Weighted clusters for the spin-1/2 Heisenberg model on a modulated kagome lattice, J = (1, 0.5, 0.8)

Spins 1/2 sit on an infinite kagome lattice with a periodic pattern of couplings. Its 2D cell has nine sites (A1 to A6, B1 to B3), and B3(0,−1) is B3 shifted by (0,−1) cells. Each cell's 18 bonds form three symmetry classes:
class 1, J₁ = 1: A1–B1, A2–B2, A3–B2, A4–B3, A5–B1, A6–B3 (making three-site paths)
class 2, J₂ = 0.5: A1–B3(0,−1), A2–B1, A3–B1(−1,1), A4–B2, A5–B3, A6–B2(1,0) (making three-site paths)
class 3, J₃ = 0.8: A1–A2, A1–A4(0,−1), A2–A6(−1,0), A3–A4, A3–A5(−1,1), A5–A6 (making hexagons)
H = Σ J Sᵢ·Sⱼ counts each bond once, with ħ = 1. Bound the ground-state energy per site, e.

Bounds are rounded outwards (lower ones down, upper ones up). Unless stated otherwise, gaps and percentages come from the printed numbers.

Let c₁, c₂, c₃ be the means of ⟨S·S⟩ over each class. Then e = (2/3)c₁ + (1/3)c₂ + (8/15)c₃. Adding angular momenta shows 2c₁ ≥ −1 on a two-arm star (B1, A1, A5), c₁ + 2c₃ ≥ −5/4 on a three-arm star (A1, A2, B1, A4(0,−1)) and c₁ + c₂ + c₃ ≥ −3/4 on a triangle (A1, A2, B1). Multiplying by 7/60, 0.1 and 1/3 and summing gives e ≥ −0.4917.

Any state bounds e from above. These repeat a unit along the given cell vectors, perhaps with commuting or disjoint gates on top, so that interval arithmetic can evaluate them on the infinite lattice.
optimized unit | repeated by | e ≤
27 unentangled spins | (1,1) (1,−2) | −0.2187
18 spins with 36 commuting gates exp(−iθSᶻSᶻ), one a bond, in local axes | (1,0) (1,−2) | −0.3690
one 15-site and one 12-site cluster | (1,0) (1,−3) | −0.3909
one 15-site and one 12-site cluster joined by six 4-site gates | (1,1) (1,−2) | −0.4006

For Anderson's cluster bound, spread one cell's total couplings, 6 for c₁, 3 for c₂ and 4.8 for c₃, over the matching terms in a cluster, to make an operator W. Averaged over its symmetry copies, ⟨W⟩ = 9e in the ground state, so e ≥ λ/9 for its lowest eigenvalue λ. The weights can be tuned, and other terms added with weights that cancel over equivalent places, since neither changes that average. These are six of 47 clusters tried with tuned weights, each the best trade-off of bound and simplicity in its size range, except IV, picked as a weaker contrast:
I, A1 with three of its four neighbours and one further site: A1, A4(0,−1), B3(0,−1), A2, A6(0,−1)
II, A1 with its four neighbours and three further sites: A1, A4(0,−1), B3(0,−1), A2, B1, A3(0,−1), B2(0,−1), A6(0,−1)
III, a class-2 bond with its five neighbours and four further sites: A1, B3(0,−1), A4(0,−1), A6(0,−1), A5(0,−1), B1, A2, A3(1,−1), B2(1,−1), A2(1,−1), A5
IV, a class-3 hexagon with its six neighbours: A1, A2, A6(−1,0), A5(−1,0), A3(0,−1), A4(0,−1), B1, B2, B1(−1,0), B2(0,−1), B3(−1,0), B3(0,−1)
V, a triangle with its six neighbours and four further sites: A1, A2, B1, A3(1,−1), A5, A6(−1,0), B2, A4(0,−1), B3(0,−1), A4, B3, A3, A6
VI, a triangle with its six neighbours and five further sites: A1, A2, B1, A3(1,−1), A5, A6(−1,0), B2, A4(0,−1), B3(0,−1), A4, B3, A3, A6, A5(−1,0)

The table has certified lower bounds on e, with the number of free weights in brackets. The gap is from a row's best bound to the best trial state's energy, relative to that energy's magnitude, 0.4006.
cluster | sites | bonds by class | equal weights | tuned weights | added pair terms | added four-site terms | gap | seconds
I | 5 | 2+1+2 | −0.5637 | −0.4959 (2) | none free | none free | 24% | <0.1
II | 8 | 4+3+3 | −0.4743 | −0.4443 (7) | −0.4432 (11) | −0.4406 (26) | 10% | 0.1
III | 11 | 6+5+5 | −0.4650 | −0.4368 (13) | −0.4315 (37) | not run | 7.7% | 0.6
IV | 12 | 6+6+6 | −0.5085 | none free | none free | none free | 27% | <0.1
V | 13 | 7+6+6 | −0.4678 | −0.4297 (16) | −0.4251 (49) | not run | 6.1% | 4
VI | 14 | 7+6+7 | −0.4853 | −0.4297 (17) | −0.4245 (58) | not run | 6.0% | 9
On VI, tuned weights close 66% of the gap from −0.4853 and added pair terms 6.1%. The 11 sites of III beat the 12 of IV by 0.077.

Number the sites of III from 1 to 11. Each row's terms share its weight evenly.
for | terms | equal weight | mean in a ground state of that W | tuned weight
c₁ | 1–6 | 1 | −0.189 | 1.504
c₁ | 2–3 | 1 | −0.696 | 0.998
c₁ | 2–4 | 1 | −0.145 | 1.632
c₁ | 6–11 | 1 | −0.656 | 0.664
c₁ | 8–9 | 1 | −0.581 | 0.452
c₁ | 9–10 | 1 | −0.352 | 0.75
c₂ | 1–2 | 0.6 | 0.099 | 0.721
c₂ | 2–5 | 0.6 | 0.045 | 0.762
c₂ | 4–9 | 0.6 | 0.065 | 0.533
c₂ | 6–7 | 0.6 | 0.135 | 0.713
c₂ | 6–8 | 0.6 | 0.132 | 0.271
c₃ | 1–3 | 0.96 | −0.134 | 1.299
c₃ | 1–7 | 0.96 | −0.678 | 0.898
c₃ | 4–5 | 0.96 | −0.560 | 0.976
c₃ | 4–10 | 0.96 | −0.347 | 1.161
c₃ | 8–11 | 0.96 | −0.211 | 0.466
Equal weights let c₁ be −0.696 on 2–3 but −0.145 on the equivalent 2–4. Tuning gives these two terms the weights 1.0 and 1.6, and both means become −0.446 in a mixture of the tuned W's lowest states. For total Sᶻ = 1/2, 3/2, 5/2, 7/2, 9/2, W's lowest levels are −3.9308, −3.8333, −3.2437, −2.3586, 0.3164, and no other sector goes below the least of them. With these rounded weights, interval Cholesky factorization proves W ≥ −3.9309, so e ≥ −0.4368.

That optimum still tells apart operators that the lattice makes equivalent. Added terms equalize the sets (a), (b) and (c) in turn, each the best of up to four tried, using seven of the 24 further free weights.
set | added terms | mean just before its turn | weight
(a) | S·S on 1–4 | −0.042 | 0.35
(a) | S·S on 1–8 | −0.035 | 0.05
(a) | S·S on 3–5 | −0.140 | −0.25
(a) | S·S on 4–8 | −0.050 | 0.13
(a) | S·S on 7–11 | −0.181 | −0.28
(b) | S·S on 3–10 | −0.145 | −0.07
(b) | S·S on 3–11 | −0.136 | −0.07
(b) | S·S on 10–11 | −0.071 | 0.14
(c) | S·S on 1–5 | −0.006 | 0.07
(c) | S·S on 7–8 | −0.071 | −0.07
The 16 earlier weights are now 1.76, 1.12, 1.72, 0.73, 0.16, 0.51, 0.95, 0.54, 0.59, 0.59, 0.33, 1.38, 1.03, 0.98, 1.13, 0.28. With this rounding, W ≥ −3.8942, so e ≥ −0.4327, a gain of 0.0041. With unrounded weights, the three steps bring 77%, 15% and 8% of the gain. The table's −0.4315 comes from a separate certificate, with all 37 free weights tuned to seven decimals.

The best lower bound is the table's entry for VI with added pair terms, whose certificate isn't printed. So −0.4245 ≤ e ≤ −0.4006, which is 0.1819 to 0.2058 below the unentangled state's −0.2187. Diagonalizing 18 sites with periods (1,0) (1,−2) gives an uncertified −0.4112.
uncertified mean | optimum of cluster VI | best trial state | difference × coefficient in e
c₁ | −0.4472 | −0.4498 | −0.0017
c₂ | 0.0806 | 0.0795 | −0.0004
c₃ | −0.2873 | −0.2387 | 0.0259
The last column adds up to 0.0238, which differs from cluster VI's gap of 0.0239 owing to rounding.

Retuning cluster V, without added terms, at other values of J₂ gives these bounds, beside its uncertified means:
J₂ | e ≥ | c₁ | c₂ | c₃
−0.1 | −0.4846 | −0.43 | 0.17 | −0.36
0.1 | −0.4633 | −0.44 | 0.15 | −0.34
0.3 | −0.4444 | −0.45 | 0.13 | −0.32
0.7 | −0.4207 | −0.44 | 0.03 | −0.27
0.9 | −0.4250 | −0.36 | −0.12 | −0.21
1.3 | −0.5171 | −0.03 | −0.44 | −0.22
Used as a trial state at another J₂, the original ground state has energy e + ((2/3)c₂)(J₂ − 0.5), which can't be below that row's bound. Since e ≤ −0.4006, J₂ = 0.9 gives c₂ ≥ (−0.4250 + 0.4006)/(4/15) ≥ −0.092 and J₂ = −0.1 gives c₂ ≤ (−0.4846 + 0.4006)/(−0.4) ≤ 0.210.